A trapped atom with Weyl spin–orbit coupling

A spin-½ particle in three continuum dimensions has H = ½p² + ½r² + ½σ·p − 0.2σ·L, with Pauli matrices σ and ħ = m = 1. Enclose E, the second level of total angular momentum J = 5/2.

Bounds, including intermediate ones, are rounded outwards (lower ones down, upper ones up). Relative gaps and percentages come from the printed numbers.

The oscillator states (n, ℓ) in this sector have ℓ = 2 or 3, and energy 2n + ℓ + 3/2. On them σ·L = 2 and −4. The term in σ·p joins (n, 2) to (n, 3), with the squared element 0.25(n + 7/2), and (n, 3) to (n + 1, 2), with 0.25(n + 1). The sector is a chain with energies aᵢ and bonds bᵢ from i to i + 1:
i | n, ℓ | aᵢ | bᵢ²
0 | 0, 2 | 3.1 | 0.875
1 | 0, 3 | 5.3 | 0.25
2 | 1, 2 | 5.1 | 1.125
3 | 1, 3 | 7.3 | 0.5
4 | 2, 2 | 7.1 | 1.375
5 | 2, 3 | 9.3 | 0.75
6 | 3, 2 | 9.1 | 1.625
7 | 3, 3 | 11.3 | 1
8 | 4, 2 | 11.1 | 1.875
9 | 4, 3 | 13.3 | 1.25

Cutting the chain gives upper bounds. For lower bounds, Cauchy–Schwarz trades each bond b of the tail for shifts −w and −b²/w of its two sites. If the tail then stays above ε, there are at most as many levels below ε as negative pivots dᵢ = aᵢ − ε − bᵢ²/dᵢ₊₁.

Keep 4 sites, with w alternating between 0.22 and 0.3 from b₃ on. Site 4 becomes 7.1 − 0.3 − 0.5/0.22 ≥ 4.527, and site 5 becomes 9.3 − 0.22 − 1.375/0.3 ≥ 4.496. Every two sites these rise by 0.86 and 1.2. At ε = 4.491:
  d₃ = 2.809 − 0.22 ≈ 2.589
  d₂ = 0.609 − 1.125/2.589 ≈ 0.1745
  d₁ = 0.809 − 0.25/0.1745 ≈ −0.624
  d₀ = −1.391 + 0.875/0.624 ≈ 0.011
With one negative pivot, E ≥ 4.491. The plain cut at ε = 4.518 has
  d₃ = 2.782
  d₂ = 0.582 − 1.125/2.782 ≈ 0.177615
  d₁ = 0.782 − 0.25/0.177615 ≈ −0.6255
  d₀ = −1.418 + 0.875/0.6255 ≈ −0.019
With two negative pivots, E ≤ 4.518.

Keep 8 sites, with w alternating between 0.16 and 0.22 from b₇ on. Site 8 becomes 11.1 − 0.22 − 1/0.16 ≥ 4.63000000, and site 9 becomes 13.3 − 0.16 − 1.875/0.22 ≥ 4.61727272. Every two sites these rise by 0.44 and 0.86. At ε = 4.49192357:
  d₇ = 6.80807643 − 0.16 ≈ 6.648076
  d₆ = 4.60807643 − 1.625/6.648076 ≈ 4.3636448
  d₅ = 4.80807643 − 0.75/4.3636448 ≈ 4.63620176
  d₄ = 2.60807643 − 1.375/4.63620176 ≈ 2.311497448
  d₃ = 2.80807643 − 0.5/2.311497448 ≈ 2.5917664356
  d₂ = 0.60807643 − 1.125/2.5917664356 ≈ 0.1740095386
  d₁ = 0.80807643 − 0.25/0.1740095386 ≈ −0.62862642
  d₀ = −1.39192357 + 0.875/0.62862642 ≈ 0.00000011
With one negative pivot, E ≥ 4.49192357. The plain cut at ε = 4.49192375 has
  d₇ = 6.80807625
  d₆ = 4.60807625 − 1.625/6.808 ≈ 4.36939
  d₅ = 4.80807625 − 0.75/4.36939 ≈ 4.636428
  d₄ = 2.60807625 − 1.375/4.636428 ≈ 2.3115117
  d₃ = 2.80807625 − 0.5/2.3115117 ≈ 2.59176759
  d₂ = 0.60807625 − 1.125/2.59176759 ≈ 0.174009552
  d₁ = 0.80807625 − 0.25/0.174009552 ≈ −0.62862649
  d₀ = −1.39192375 + 0.875/0.62862649 ≈ −0.00000022
With two negative pivots, E ≤ 4.49192375.

In exact arithmetic, with gaps relative to the oscillator energy 1:
sites | first w | lower | upper | relative gap | seconds
2 | 0.92 | 4.2 | 5.7 | 1.5 | 0.03
3 | 0.44 | 4.48 | 4.85 | 0.37 | 0.04
4 | 0.22 | 4.491 | 4.518 | 0.027 | 0.04
5 | 0.3 | 4.4918 | 4.4950 | 0.0032 | 0.03
6 | 0.18 | 4.49191 | 4.49205 | 1.4e-4 | 0.04
8 | 0.16 | 4.49192357 | 4.49192375 | 1.8e-7 | 0.04
10 | 0.15 | 4.49192357821 | 4.49192357831 | 1.0e-10 | 0.04

The eigenstate's weights on sites 0 to 7 are about 0.0402, 0.0891, 0.7353, 0.1231, 0.0115, 7.4e-4, 2.9e-5 and 1.1e-6 (uncertified). Second-order perturbation theory from site 2 gives 5.1 − 0.25/0.2 − 1.125/2.2 ≈ 3.339, which is below the best lower bound by 115% of 1.

The lowest level at four values of J:
J | without σ·p | lower | upper
1/2 | 1.5 | 1.25410 | 1.25411
3/2 | 2.3 | 1.98656 | 1.98657
5/2 | 3.1 | 2.74137 | 2.74138
7/2 | 3.9 | 3.50842 | 3.50843
Of these, J = 1/2 is the lowest.